Weighted cluster bounds for the extended Hubbard model of poly(3,4-thienylene 2,5-thienylene)

An infinite chain of C8H4S2 units is modelled by one π orbital on each of the sites A, B, C, D, F, G, L, M (carbon); E, O (sulfur). Each cell's bonds, with the far end's cell offset in brackets, are of seven types:
  α: A–B, C–D, with t = 2.6
  β: F–G, L–M, with t = 2.6
  γ: B–C, with t = 2.2
  δ: C–F, M–B(1), with t = 2.2
  ζ: G–L, with t = 2.2
  θ: A–E, D–E, with t = 1.7
  ι: F–O, M–O, with t = 1.7
Coordination numbers are 2 for A, D, E, G, L and O, and 3 for B, C, F and M.

  H = Σ_bonds [−t T_ij + V q_i q_j] + Σ_sites (U/2) q_i²,

with T_ij = Σ_σ (c†_iσ c_jσ + h.c.) and q_i = n_i − Z_i. Here V = 1 and U = 5; Z = 1 on A, B, C, D, F, G, L and M; Z = 2 on E and O. Energies are in eV. There are n = 11/10 electrons per site, or 11 per cell (the neutral chain has 12 per cell, so it is doped), and e is the ground-state energy per site. How well do clusters of 2 to 7 sites bound e from below?

Bounds are rounded outwards (lower ones down, upper ones up), and levels are rounded down unless marked “about”. Unless stated otherwise, gaps and percentages come from the printed numbers.

Single bonds. Sharing each site's terms equally among its bonds writes H − μ Σ q_i, with μ = 1.2, as a sum of two-site operators h.
  α, 2 per cell (1 = A, 2 = B): h = −2.6 T_12 + q_1 q_2 + 1.25 q_1² + (5/6) q_2² − 0.6 q_1 − 0.4 q_2. Its lowest level, with two electrons, is −4.6896.
  β, 2 per cell (1 = F, 2 = G): h = −2.6 T_12 + q_1 q_2 + (5/6) q_1² + 1.25 q_2² − 0.4 q_1 − 0.6 q_2. Its lowest level, with two electrons, is −4.6896.
  γ, 1 per cell (1 = B, 2 = C): h = −2.2 T_12 + q_1 q_2 + (5/6)(q_1² + q_2²) − 0.4(q_1 + q_2). Its lowest level, with two electrons, is −4.0793.
  δ, 2 per cell (1 = C, 2 = F): the same h as γ.
  ζ, 1 per cell (1 = G, 2 = L): h = −2.2 T_12 + q_1 q_2 + 1.25(q_1² + q_2²) − 0.6(q_1 + q_2). Its lowest level, with two electrons, is −3.7135.
  θ, 2 per cell (1 = A, 2 = E): h = −1.7 T_12 + q_1 q_2 + 1.25(q_1² + q_2²) − 0.6(q_1 + q_2). Its lowest level, with three electrons, is 0.75 − 0.05√1381 ≥ −1.1081.
  ι, 2 per cell (1 = F, 2 = O): h = −1.7 T_12 + q_1 q_2 + (5/6) q_1² + 1.25 q_2² − 0.4 q_1 − 0.6 q_2. Its lowest level, with two electrons, is −1.3517.
A cell has ⟨Σ q_i⟩ = −1, so e ≥ [2 × (−4.6896) + 2 × (−4.6896) − 4.0793 + 2 × (−4.0793) − 3.7135 + 2 × (−1.1081) + 2 × (−1.3517) − 1.2]/10 ≥ −4.0830.

Upper bounds come from trial states. Uncorrelated sites, filled at random so as to minimize just the on-site terms, have energy about 0.2599. A Hartree–Fock state (local spins up to 0.12, a net spin of 0.05 per site) gives e ≤ −1.8276. Matrix-product states of bond dimension 16, 40 and 100 give e ≤ −1.8974, −1.9156 and −1.9174. A gap is the distance from a lower bound to −1.9174, relative to the energy 0.2599 + 1.9174 = 2.1773 gained over the uncorrelated sites.

Anderson's clusters. Averaging a ground state over the lattice's symmetries keeps its energy and gives equivalent terms equal means. The equivalent sites are A ~ D, B ~ C, F ~ M and G ~ L. So if a cluster operator h has the same total coefficient, for each type of term, as one cell of H − μ Σ q_i, then 10e + μ = ⟨h⟩, which is at least the lowest level λ of h over all sectors of particle number and Sᶻ. Each bound has its own best μ, and a cluster's means refer to a mixture of the lowest states of h with the right density. Several clusters (I, II, …) may share h, and then their λ add. In equal sharing, each of them counts once for every symmetric copy that it has per cell. The table gives the lower bound on e when each total is shared equally, and when the shares are optimized. Sites are named by position, so B1 is site B of cell 1.
row | sites | shape | bonds | largest sector | equal weights | optimized | gap | seconds
(a) | F0 G0 L0; A0 B0 C0; C0 F0 O0; A0 B0 E0 | path; path; path; path | 1β 1ζ; 1α 1γ; 1δ 1ι; 1α 1θ | 9 | −2.9769 | −2.8339 | 42% | 0.4
(b) | B0 C0 D0 F0; F0 G0 L0 O0; A0 B0 D0 E0 | star; path; path | 1α 1γ 1δ; 1β 1ζ 1ι; 1α 2θ | 36 | −2.6020 | −2.3422 | 20% | 0.6
(c) | C0 F0 G0 O0; A0 B0 C0 E0; F0 G0 L0 M0 | star; path; path | 1β 1δ 1ι; 1α 1γ 1θ; 2β 1ζ | 36 | −2.5724 | −2.4314 | 24% | 0.7
(d) | B0 C0 D0 F0 G0; F0 G0 L0 M0 O0; A0 B0 C0 D0 E0 | tree; 5-ring; 5-ring | 1α 1β 1γ 1δ; 2β 1ζ 2ι; 2α 1γ 2θ | 100 | −2.3682 | −2.2044 | 13% | 0.9
(e) | C0 F0 G0 L0 O0; B0 C0 D0 E0 F0; A0 B0 C0 D0 E0 | tree; tree; 5-ring | 1β 1δ 1ζ 1ι; 1α 1γ 1δ 1θ; 2α 1γ 2θ | 100 | −2.3632 | −2.1801 | 12% | 1
(f) | B0 C0 D0 F0 G0 O0; C0 D0 E0 F0 G0 L0; A0 B0 C0 D0 E0 F0 | tree; path; 5-ring, one dangling site | 1α 1β 1γ 1δ 1ι; 1α 1β 1δ 1ζ 1θ; 2α 1γ 1δ 2θ | 400 | −2.3713 | −2.1721 | 12% | 6
(g) | B0 C0 D0 F0 G0 L0 O0; A0 C0 D0 E0 F0 M0 O0 | tree; path | 1α 1β 1γ 1δ 1ζ 1ι; 1α 1δ 2θ 2ι | 1225 | −2.4234 | −2.1483 | 11% | 9
With equal weights (f) and (g) each lose to some smaller cluster. Optimized, (b) with 4 sites beats every equal-weight row.

Number the sites as listed, from 1. Row (c) has bonds β 23, δ 12, ι 24 in I, α 12, γ 23, θ 14 in II and β 12 34, ζ 23 in III. In its certificate, at μ = −0.62, h is the sum over rows of the coefficient times the average of the operators.
operators | equal share | mean at equal shares (uncertified) | optimized coefficient, rounded
T_ij on β bonds, total −5.2:
  I: T_23 | 1/2 | 0.69 | −3.47
  III: T_12, T_34 | 1/2 | 1.32 | −1.73
q_i² on B and C, total 5:
  I: q_1² | 1/3 | 0.44 | 0.83
  II: q_2² | 1/3 | 0.46 | 3.53
  II: q_3² | 1/3 | 0.50 | 0.64
q_i² on F and M, total 5:
  I: q_2² | 1/2 | 0.46 | 4.82
  III: q_1², q_4² | 1/2 | 0.26 | 0.18
q_i² on G and L, total 5:
  I: q_3² | 1/2 | 0.11 | 0.5
  III: q_2², q_3² | 1/2 | 0.42 | 4.5
q_i q_j on β bonds, total 2:
  I: q_2 q_3 | 1/2 | −0.06 | 1.27
  III: q_1 q_2, q_3 q_4 | 1/2 | −0.18 | 0.73
q_i on B and C, total 1.24:
  I: q_1 | 1/3 | 0.17 | 0.62
  II: q_2 | 1/3 | 0.03 | 1.3
  II: q_3 | 1/3 | −0.42 | −0.68
q_i on F and M, total 1.24:
  I: q_2 | 1/2 | −0.02 | 0.66
  III: q_1, q_4 | 1/2 | 0.00 | 0.58
q_i on G and L, total 1.24:
  I: q_3 | 1/2 | 0.01 | 0.03
  III: q_2, q_3 | 1/2 | 0.00 | 1.21
The terms that leave no choice add −4.4 T_12 − 3.4 T_24 + 2.5 q_4² + 2 q_1 q_2 + 2 q_2 q_4 + 0.62 q_4 on I; −5.2 T_12 − 2.2 T_23 − 3.4 T_14 + 5 q_1² + 2.5 q_4² + 2 q_1 q_2 + q_2 q_3 + 2 q_1 q_4 + 1.24 q_1 + 0.62 q_4 on II; −2.2 T_23 + q_2 q_3 on III.
With 0, 1, 2, … electrons the lowest levels are about 20.87, 5.36, −5.54, −9.30, −10.722, −10.721, −10.18, −2.09, 10.73 on I; 23.07, 8.36, −2.39, −7.30, −10.256, −10.253, −9.34, 0.17, 14.03 on II; 4.62, −0.73, −3.86, −3.957, −3.958, −3.35, −2.63, 1.65, 8.20 on III. The proved minima give e ≥ [−10.7222 − 10.2558 − 3.9578 + 0.62]/10 ≥ −2.4316. A separate certificate, not shown, has less rounded coefficients, and its own minima over all particle numbers give −2.4314. Equal weights let ⟨T_12⟩ in III exceed ⟨T_23⟩ in I by 0.63, and the optimum brings both to about 1.12.

Reweighting (c) gains 0.1410, or 22% of its gap at equal weights. By the unrounded bounds of separate runs, reweighting only q_i² gives 59% of that gain, only q_i gives 33%, only T_ij gives 17% and only q_i q_j gives 11%. Reweighting all but q_i² gives 46%, all but q_i gives 82%, all but T_ij gives 91% and all but q_i q_j gives over 99%.

The gap 0.5140 of (c) splits among the terms of H by the difference of their uncertified means:
term | coefficient per site | mean in the bound | in the best trial state | part of the gap
T_ij on α bonds | −0.52 | 1.414 | 1.381 | 0.017
T_ij on β bonds | −0.52 | 1.121 | 1.192 | −0.037
T_ij on γ bonds | −0.22 | 1.260 | 0.727 | 0.117
T_ij on δ bonds | −0.44 | 1.420 | 0.896 | 0.231
T_ij on ζ bonds | −0.22 | 1.540 | 1.247 | 0.064
T_ij on θ bonds | −0.34 | 1.176 | 0.899 | 0.094
q_i² on A and D | 0.5 | 0.409 | 0.375 | −0.017
q_i² on E | 0.25 | 0.548 | 0.405 | −0.036
q_i² on F and M | 0.5 | 0.435 | 0.409 | −0.013
q_i² on G and L | 0.5 | 0.371 | 0.391 | 0.010
q_i² on O | 0.25 | 0.170 | 0.300 | 0.033
q_i q_j on γ bonds | 0.1 | −0.182 | −0.076 | 0.011
q_i q_j on δ bonds | 0.2 | −0.229 | −0.104 | 0.025
Seven smaller terms, not listed, make up 0.015.

Result: −2.1483 ≤ e ≤ −1.9174 eV, a gap of 11%. The lower bound comes from row (g), by a separate certificate that is not shown. The best mean-field energy found, −1.8276, is too high by 0.0898 to 0.3207.